Frustrating spins 5/2 on a pair of edge-sharing tetrahedra

All 6 sites have spin s = 5/2. H = Σ J Sᵢ·Sⱼ over 11 bonds:
J = 3 on 1–3, 1–5, 1–6, 2–4, 2–5, 2–6
J = 2 on 1–4, 2–3
J = x on 1–2, 3–4, 5–6
As x rises from 0, bound the first point x* at which the ground state's total spin changes.

Bounds are rounded outwards (lower ones down, upper ones up), and the intercepts and slopes of the states' lines are rounded up. Percentages come from the printed bounds.

Write H = A + xB. For x ≤ 0, Lieb–Mattis applies to the sublattices {1,2} and {3,4,5,6}, of spins 2×5/2 = 5 and 4×5/2 = 10, so S = 5. Let E be the lowest energy with S = 5, and F that of the other 15 sectors. Certified diagonalization (0.4 s) gives, at x = 0:
S | multiplets | energy ≥ | slope ⟨B⟩ ≤
1 | 315 | −102.730 | 4.647
2 | 475 | −114.893 | 6.633
3 | 575 | −127.075 | 9.646
4 | 609 | −139.273 | 13.672
5 | 581 | −151.484 | 18.708
6 | 505 | −135.029 | 18.714
7 | 405 | −115.822 | 18.720
8 | 300 | −93.861 | 18.726
The 8 sectors left out have energy ≥ −90.570.

Split B into solvable pieces:
  S₁·S₂ ≥ −(5/2)×(5/2 + 1) = −8.75
  S₃·S₄ ≥ −(5/2)×(5/2 + 1) = −8.75
  S₅·S₆ ≥ −(5/2)×(5/2 + 1) = −8.75
So B ≥ −8.75 − 8.75 − 8.75 = −26.25. By Weyl, F ≥ −139.273 − 26.25x while E's state at x = 0 gives E ≤ −151.483 + 18.708x, so x* ≥ 12.21/44.958 ≥ 0.271.

E and F are concave, so they lie above their chords and below their states' lines ⟨A⟩ + x⟨B⟩. The spin holds while one of E's lines is under F's chords, and has changed once one of F's lines is under E's chords. A coarse scan first finds the spin changed at x = 3, so start there.
x = 3: E ≥ −95.761 with line −149.833 + 18.025x, and F ≥ −99.235 (S = 2) with line −107.928 + 2.899x.
  −151.483 + 18.708x minus F's chord is −12.21 at 0 and 3.876 at 3, so x* ≥ 3×12.21/16.086 ≥ 2.27.
  S = 4's line from x = 0, −139.272 + 13.672x, minus E's chord is 12.212 at 0 and −2.495 at 3, so x* ≤ 3×12.212/14.707 ≤ 2.50.
x = 2.4: E ≥ −106.744 with line −151.085 + 18.476x, and F ≥ −106.718 (S = 4) with line −138.667 + 13.313x.
  [0, 2.4] is safe: at worst, at 2.4, −106.742 < −106.718.
  −151.085 + 18.476x minus F's chord is −0.0246 at 2.4 and 3.578 at 3, so x* ≥ 2.4 + 0.6×0.0246/3.6026 ≥ 2.4040.
  −138.667 + 13.313x minus E's chord is 0.0282 at 2.4 and −2.967 at 3, so x* ≤ 2.4 + 0.6×0.0282/2.9952 ≤ 2.4057.

So 2.4040 ≤ x* ≤ 2.4057. The width is 0.071% of the lower end, and Weyl's bound reached 11% of that end. To first order in x, S = 4 would cross at (−139.273 + 151.484)/(18.708 − 13.672) ≈ 2.42. Classical spins start to cant near 2.42. Further diagonalization finds a ground state with S = 4 at x = 2.42; S = 2 at x = 3; S = 0 at x = 4, 6, 10 and 20.